From DQG towards DQG+T1+T2, one inequality at a time: singlet ReN, (8e, 8o)

The bond length is set to 1.64 Å. H is the Coulomb Hamiltonian of 8 electrons in the 8 natural orbitals of a ¹A₂ CASSCF/def2-SVP (core potential on Re) solution, with 7 inner orbitals (5 a₁, 1 b₁, 1 b₂) kept full. This finite model is defined by its integrals in double precision, and its lower bounds say nothing about the continuum.

Orbitals (C2v labels; main atomic weights):
1 (a₁): σ; N 2p 60%, Re 5d 34%
2 (b₁), 3 (b₂): π; N 2p 53%, Re 5d 46%
4 (a₁), 5 (a₂): Re 5dδ
6 (b₁), 7 (b₂): π*; Re 5d 52%, N 2p 46%
8 (a₁): σ*; Re 5d 37%, N 2p 34%

The determinant Φ with occupations |22220000⟩ lies at −131.7587 hartree. E is H's lowest singlet eigenvalue, in millihartree (mEh) from there, and −E will be called the correlation energy. Starting from the DQG lower bound, how much does each short violated inequality of type T1 or T2 buy?

Energy bounds are rounded outwards (lower ones down, upper ones up). The gaps and percentages that follow come from the printed numbers.

⟨H⟩ is linear in the one- and two-electron density matrices (the moments), so its minimum under conditions that every state obeys is a lower bound, here certified in interval arithmetic. The minimizing moments are called the optimum. With annihilators a, occupations n = a†a and their total N, ⟨B†B⟩ ≥ 0 for any linear combination B of monomials aa (D), a†a† (Q) or a†a (G). For aaa (T1) or a†aa (T2), the three-electron terms cancel in ⟨B†B + BB†⟩ ≥ 0. The moments are spin-invariant, and obey the sum rules ⟨X(N − 8)⟩ = ⟨XS_z⟩ = 0 for X = 1 or a†a.

Full CI (432 ¹A₂ functions) gives a state Ψ with the leading weights |22211000⟩ 0.895, |21111110⟩ 0.020, |20211200⟩ 0.018, |22011020⟩ 0.018, |11211101⟩ 0.015, |12111011⟩ 0.015 and occupations 1.942, 1.917, 1.917, 1.000, 1.000, 0.084, 0.084, 0.057. By symmetry Φ has no weight in it, so the correlation energy here includes a change of configuration. Another singlet has practically the same energy, so an optimum may resemble a mixture of states more than Ψ. Ψ proves E ≤ −184.811 and is numerically exact, so a lower bound's gap to that is its own slack. DQG gives E ≥ −197.32, a gap of 6.8% of the correlation energy, and DQG+T1+T2 gives E ≥ −186.654 (1.0%, in 2.5 s). Each step below finds a few monomials that expose a violation in the last optimum, imposes the condition on all their combinations (a small block of its matrix), and minimizes again. Progress is given as a share of the way from DQG to DQG+T1+T2. Moments are uncertified, and those of the DQG optimum include the occupations 1.936, 1.899, 1.899, 1.000, 1.000, 0.101, 0.101, 0.064.

Step 1. The optimum violates T2 on orbitals 2, 3 [π] and 6, 7 [π*]. Take B₁ = a†₆↓a₇↓a₂↑ and B₂ = a†₆↓a₆↑a₃↓ (braces are anticommutators).
rounded mean of | Ψ | DQG
{B₁†, B₁} = n₂↑(1−n₆↓)n₇↓ + (1−n₂↑)n₆↓(1−n₇↓) = n₆↓ − n₂↑n₆↓ + n₂↑n₇↓ − n₆↓n₇↓ | 0.048 | 0.045
{B₂†, B₂} = n₃↓n₆↑(1−n₆↓) + (1−n₃↓)(1−n₆↑)n₆↓ | 0.016 | 0.007
{B₁†, B₂} = [(1−n₆↓) + n₆↓]a†₂↑a†₇↓a₆↑a₃↓ = a†₂↑a†₇↓a₆↑a₃↓ | 0.021 | 0.028
In the last column the cross term's size exceeds the Cauchy–Schwarz limit √(0.045×0.007) = 0.018. For B = B₁ − 2B₂, ⟨B†B + BB†⟩ = 0.045 + 4×0.007 − 4×0.028 = −0.039, against 0.028 in Ψ. Then E ≥ −197.29, up by 0.03, and 0.3% of the way.

Step 2. The optimum violates T2 on orbitals 2, 3 [π] and 6, 7 [π*]. Take B₁ = a†₃↓a₇↑a₂↑ and B₂ = a†₇↓a₇↑a₆↑.
rounded mean of | Ψ | after step 1
{B₁†, B₁} = n₂↑(1−n₃↓)n₇↑ + (1−n₂↑)n₃↓(1−n₇↑) = n₃↓ − n₂↑n₃↓ + n₂↑n₇↑ − n₃↓n₇↑ | 0.046 | 0.052
{B₂†, B₂} = n₆↑n₇↑(1−n₇↓) + (1−n₆↑)(1−n₇↑)n₇↓ | 0.014 | 0.005
{B₁†, B₂} = [n₇↑ + (1−n₇↑)]a†₂↑a†₇↓a₆↑a₃↓ = a†₂↑a†₇↓a₆↑a₃↓ | 0.021 | 0.027
In the last column the cross term's size exceeds the Cauchy–Schwarz limit √(0.052×0.005) = 0.016. For B = B₁ − 2B₂, ⟨B†B + BB†⟩ = 0.052 + 4×0.005 − 4×0.027 = −0.036, against 0.018 in Ψ. Then E ≥ −197.23, up by 0.06, and 0.8% of the way.

Step 3. The optimum violates T1 on orbitals 2 [π], 4, 5 [Re 5dδ] and 6 [π*]. Take B₁ = a₆↓a₅↑a₂↑ and B₂ = a₅↑a₄↓a₄↑.
rounded mean of | Ψ | after step 2
{B₁†, B₁} = n₂↑n₅↑n₆↓ + (1−n₂↑)(1−n₅↑)(1−n₆↓) = 1 − n₂↑ − n₅↑ − n₆↓ + n₂↑n₅↑ + n₂↑n₆↓ + n₅↑n₆↓ | 0.019 | 0.008
{B₂†, B₂} = n₄↑n₄↓n₅↑ + (1−n₄↑)(1−n₄↓)(1−n₅↑) | 0.000 | −0.001
{B₁†, B₂} = −[n₅↑ + (1−n₅↑)]a†₂↑a†₆↓a₄↓a₄↑ = −a†₂↑a†₆↓a₄↓a₄↑ | 0.000 | 0.009
The last column's −0.001 for B₂ is already impossible, and the cross term makes it worse. For B = B₁ − B₂, ⟨B†B + BB†⟩ = 0.008 − 0.001 − 2×0.009 = −0.011, against 0.019 in Ψ. Then E ≥ −197.23, with no visible gain.

Step 4. The optimum violates T2 on orbitals 2 [π], 5 [Re 5dδ] and 6 [π*]. Take B₁ = a†₆↓a₆↑a₅↓ and B₂ = a†₅↑a₆↑a₂↑.
rounded mean of | Ψ | after step 3
{B₁†, B₁} = n₅↓n₆↑(1−n₆↓) + (1−n₅↓)(1−n₆↑)n₆↓ = n₆↓ + n₅↓n₆↑ − n₅↓n₆↓ − n₆↑n₆↓ | 0.019 | 0.012
{B₂†, B₂} = n₂↑(1−n₅↑)n₆↑ + (1−n₂↑)n₅↑(1−n₆↑) | 0.002 | −0.002
{B₁†, B₂} = [n₆↑ + (1−n₆↑)]a†₅↑a†₅↓a₆↓a₂↑ = a†₅↑a†₅↓a₆↓a₂↑ | 0.000 | −0.011
The last column's −0.002 for B₂ is already impossible, and the cross term makes it worse. For B = B₁ + B₂, ⟨B†B + BB†⟩ = 0.012 − 0.002 − 2×0.011 = −0.012, against 0.021 in Ψ. Then E ≥ −197.23, with no visible gain.

Step 5. The optimum violates T1 on orbitals 2 [π], 4, 5 [Re 5dδ] and 6 [π*]. Take B₁ = a₆↓a₄↑a₂↑ and B₂ = a₅↓a₅↑a₄↑.
rounded mean of | Ψ | after step 4
{B₁†, B₁} = n₂↑n₄↑n₆↓ + (1−n₂↑)(1−n₄↑)(1−n₆↓) = 1 − n₂↑ − n₄↑ − n₆↓ + n₂↑n₄↑ + n₂↑n₆↓ + n₄↑n₆↓ | 0.019 | 0.015
{B₂†, B₂} = n₄↑n₅↑n₅↓ + (1−n₄↑)(1−n₅↑)(1−n₅↓) | 0.000 | −0.001
{B₁†, B₂} = −[n₄↑ + (1−n₄↑)]a†₂↑a†₆↓a₅↓a₅↑ = −a†₂↑a†₆↓a₅↓a₅↑ | 0.000 | 0.010
The last column's −0.001 for B₂ is already impossible, and the cross term makes it worse. For B = B₁ − 2B₂, ⟨B†B + BB†⟩ = 0.015 − 4×0.001 − 4×0.010 = −0.029, against 0.019 in Ψ. Then E ≥ −197.20, up by 0.03, and 1.1% of the way.

Step 6. The optimum violates T1 on orbitals 3 [π], 4, 5 [Re 5dδ] and 7 [π*]. Take B₁ = a₇↓a₅↑a₃↑ and B₂ = a₅↑a₄↓a₄↑.
rounded mean of | Ψ | after step 5
{B₁†, B₁} = n₃↑n₅↑n₇↓ + (1−n₃↑)(1−n₅↑)(1−n₇↓) = 1 − n₃↑ − n₅↑ − n₇↓ + n₃↑n₅↑ + n₃↑n₇↓ + n₅↑n₇↓ | 0.019 | 0.016
{B₂†, B₂} = n₄↑n₄↓n₅↑ + (1−n₄↑)(1−n₄↓)(1−n₅↑) | 0.000 | 0.000
{B₁†, B₂} = −[n₅↑ + (1−n₅↑)]a†₃↑a†₇↓a₄↓a₄↑ = −a†₃↑a†₇↓a₄↓a₄↑ | 0.000 | −0.012
In the last column B₂ has a mean square of about zero, which by Cauchy–Schwarz leaves no room for such a cross term. For B = B₁ + B₂, ⟨B†B + BB†⟩ = 0.016 + 0.000 − 2×0.012 = −0.008, against 0.019 in Ψ. Then E ≥ −197.19, up by 0.01, and 1.2% of the way.

Step 7. The optimum violates T1 on orbitals 3 [π], 4, 5 [Re 5dδ] and 7 [π*]. Take B₁ = a₇↑a₄↑a₃↓ and B₂ = a₅↓a₅↑a₄↑.
rounded mean of | Ψ | after step 6
{B₁†, B₁} = n₃↓n₄↑n₇↑ + (1−n₃↓)(1−n₄↑)(1−n₇↑) = 1 − n₃↓ − n₄↑ − n₇↑ + n₃↓n₄↑ + n₃↓n₇↑ + n₄↑n₇↑ | 0.019 | 0.023
{B₂†, B₂} = n₄↑n₅↑n₅↓ + (1−n₄↑)(1−n₅↑)(1−n₅↓) | 0.000 | 0.000
{B₁†, B₂} = −[n₄↑ + (1−n₄↑)]a†₃↓a†₇↑a₅↓a₅↑ = −a†₃↓a†₇↑a₅↓a₅↑ | 0.000 | 0.016
In the last column B₂ has a mean square of about zero, which by Cauchy–Schwarz leaves no room for such a cross term. For B = B₁ − 2B₂, ⟨B†B + BB†⟩ = 0.023 + 4×0.000 − 4×0.016 = −0.041, against 0.019 in Ψ. Then E ≥ −197.15, up by 0.04, and 1.6% of the way.

Step 8. The optimum violates T1 on orbitals 3 [π], 5 [Re 5dδ] and 7 [π*]. Take B₁ = a₇↑a₅↑a₃↓ and B₂ = a₇↑a₅↓a₃↑.
rounded mean of | Ψ | after step 7
{B₁†, B₁} = n₃↓n₅↑n₇↑ + (1−n₃↓)(1−n₅↑)(1−n₇↑) = 1 − n₃↓ − n₅↑ − n₇↑ + n₃↓n₅↑ + n₃↓n₇↑ + n₅↑n₇↑ | 0.019 | 0.008
{B₂†, B₂} = n₃↑n₅↓n₇↑ + (1−n₃↑)(1−n₅↓)(1−n₇↑) | 0.002 | 0.000
{B₁†, B₂} = [n₇↑ + (1−n₇↑)]a†₃↓a†₅↑a₅↓a₃↑ = a†₃↓a†₅↑a₅↓a₃↑ | 0.000 | 0.009
In the last column B₂ has a mean square of about zero, which by Cauchy–Schwarz leaves no room for such a cross term. For B = B₁ − B₂, ⟨B†B + BB†⟩ = 0.008 + 0.000 − 2×0.009 = −0.010, against 0.021 in Ψ. Then E ≥ −197.15, with no visible gain.

Some later steps, taken in the same way:
step | type | the block's lowest eigenvalue | E ≥ | of the way | gap over −E
10 | T2 | −0.0074 | −197.06 | 2.4% | 6.6%
15 | T2 | −0.0035 | −196.92 | 3.8% | 6.6%
20 | T1 | −0.0066 | −196.76 | 5.3% | 6.5%
30 | T2 | −0.0022 | −196.58 | 6.9% | 6.4%
40 | T1 | −0.0030 | −196.44 | 8.3% | 6.3%

At step 10, withdrawing the block of step 1, 2, 3, 4, 5, 6, 7 or 8 would cost under 0.01, 0.08, 0.08, under 0.01, 0.07, 0.07, 0.06 or under 0.01 mEh. After step 40, the whole matrices still have an eigenvalue of −0.017 in T1 and −0.027 in T2.